Contact forces on a line: energy bounds for ABCD with masses 1 : 2 : 2 : 1

Particles on a continuous line, at zero total momentum, have H = Σpᵢ²/2mᵢ − Σgᵢⱼ δ(xᵢ − xⱼ), with ħ = 1, masses m_A = 1, m_B = 2, m_C = 2 and m_D = 1, and couplings g_AB = 4, g_AC = −1, g_AD = 1, g_BC = 3, g_BD = 0 and g_CD = 3. Bound the bottom E of the spectrum of ABCD, and test its stability.

Bounds given as decimals are rounded outwards (lower ones down, upper ones up), and decimal values of ε down. Percentages come from the printed numbers.

Pairs. If the kinetic energy is shared out as Σaᵢⱼpᵢⱼ², with pᵢⱼ conjugate to xᵢ − xⱼ, each attractive pair contributes at least −g²/4a. With μ the reduced mass, the naive a = 1/(6μ) drops the pairs' overall motion, and Hall and Post's a = (mᵢ + mⱼ)/(2μΣm) does not. Their optimized version also mixes spectators' momenta into each pᵢⱼ (particles are numbered alphabetically). Percentages are gaps to the best upper bound, relative to its size.
The attractive pairs AB, AD, BC and CD get a = (1/4, 1/3, 1/6, 1/4) and E ≥ −16 − 3/4 − 27/2 − 9 = −157/4 (201%), or a = (3/8, 1/3, 1/3, 3/8) and E ≥ −32/3 − 3/4 − 27/4 − 6 = −145/6 (85%). With p₁₂ = (p₁ − p₂)/2 − (20/69)p₃ − (29/138)p₄, p₁₄ = (p₁ − p₄)/2 + (23/144)p₂ + (1/32)p₃, p₂₃ = (p₂ − p₃)/2 + (23/104)p₁ − (7/52)p₄ and p₃₄ = (p₃ − p₄)/2 + (26/101)p₁ + (63/202)p₂, the shares can be a = (0.6846, 0.2417, 0.4433, 0.6170), rounded down, and E ≥ −15.60 (20%).

Orderings. Cut space into the orderings of the particles, and split each contact's g into shares y and y′ for the two orderings that meet there. In one ordering, give the particles numbers u that step up by y from left to right. Completing the squares |∂ᵢΨ + 2mᵢuᵢΨ|², with Σmu shifted to 0, absorbs those shares and leaves the energy ε = −2[Σmu² − (Σmu)²/Σm], so E ≥ min ε. One choice is y = g/2. Another is Barta's, 2mᵢuᵢ = −∂ᵢ ln ψ for ψ = exp(−Σκᵢⱼ|xᵢ − xⱼ|) with κ = μg, and then ε is ψ's local energy. Mirror images are counted together.
Here κ = 8/3 (AB), −2/3 (AC), 1/2 (AD), 3 (BC), 0 (BD) and 2 (CD).
ordering | ε for y = g/2 | 2mu from ψ | its ε
ABCD | −89/3 | −5/2, −1/3, 1/3, 5/2 | −227/36
ABDC | −50/3 | −5/2, −1/3, −3/2, 13/3 | −323/36
ACBD | −17/3 | −5/2, −17/3, 17/3, 5/2 | −803/36
ACDB | −17/3 | −5/2, −17/3, 5/2, 17/3 | −803/36
ADBC | −89/12 | −5/2, −3/2, −1/3, 13/3 | −323/36
ADCB | −257/12 | −5/2, −3/2, −5/3, 17/3 | −467/36
BACD | −41/3 | −17/3, 17/6, 1/3, 5/2 | −547/36
BADC | −389/12 | −17/3, 17/6, −3/2, 13/3 | −643/36
BCAD | −65/12 | −17/3, 5/3, 3/2, 5/2 | −467/36
BDAC | −5/12 | −17/3, −5/2, 23/6, 13/3 | −835/36
CABD | −26/3 | −13/3, −23/6, 17/3, 5/2 | −835/36
CBAD | −115/4 | −13/3, 1/3, 3/2, 5/2 | −323/36
Halving is limited by BADC, where u = (0, 2, 5/2, 4) and E ≥ −2[169/4 − (25/2)²/6] = −389/12 (149%). Barta's choice is limited by BDAC, and gives E ≥ −835/36 (78%).

Best shares. Maximizing min ε, with y + y′ ≥ g at each contact, is a convex problem, whose solution is rounded here. The last column compares its multipliers with the orderings' probabilities in the best one-term trial state, each rounded so that they add up to 1.
ordering | y | ε | probability
ABCD | 1.5, 0.81, 1.14 | −13.31 | 0.146 / 0.184
ABDC | 1.77, −0.6, 1.86 | −13.33 | 0.095 / 0.108
ACBD | −0.17, 2.19, −0.07 | −13.41 | 0.117 / 0.089
ACDB | −0.18, 2.12, 0.07 | −13.37 | 0.055 / 0.044
ADBC | 0.86, 0.6, 1.47 | −13.37 | 0.075 / 0.085
ADCB | 0.3, 0.88, 1.53 | −13.37 | 0.073 / 0.071
BACD | 2.5, −1.2, 1.37 | −13.40 | 0.104 / 0.100
BADC | 2.23, −1.53, 1.63 | −13.44 | 0.068 / 0.059
BCAD | 1.87, 0.2, 0.7 | −13.37 | 0.073 / 0.079
BDAC | 0.08, 2.53, −0.82 | −13.35 | 0.034 / 0.029
CABD | −0.83, 2.62, −0.08 | −13.42 | 0.075 / 0.058
CBAD | 1.13, 1.38, 0.14 | −13.41 | 0.085 / 0.094
So E ≥ −13.44, and with six decimals in y, E ≥ −13.38 (2.7%, 0.1 s).

Upper bounds. The state exp(−Σ c × gap between neighbours) is continuous if each rate c depends only on the two groups that the gap separates, and an ordering then has weight Π1/c, as does its mirror image.
Barta's ψ has c = 5/2 (A|BCD), 17/3 (B|ACD), 13/3 (C|ABD), 5/2 (D|ABC), 17/6 (AB|CD), 49/6 (AC|BD) and 4 (AD|BC), and the weighted mean of its ε gives E ≤ −12.43. Rates (3, 5.5, 4.6, 2.7, 3.6, 7.4, 4.6) give −12.84, and a sum of six such terms gives −13.03 (6.5 s).

Result. The same method bounds the fragments, whose energies are the break-up thresholds. For the whole cluster, −13.38 ≤ E ≤ −13.03. The thresholds obey E(ABC) ≥ −9.07, E(CD) + E(AB) ≥ −8.34, E(BCD) ≥ −7.83 and E(ABD) ≥ −5.70, and the rest are no lower than the last, so ABCD is stable by at least 3.9.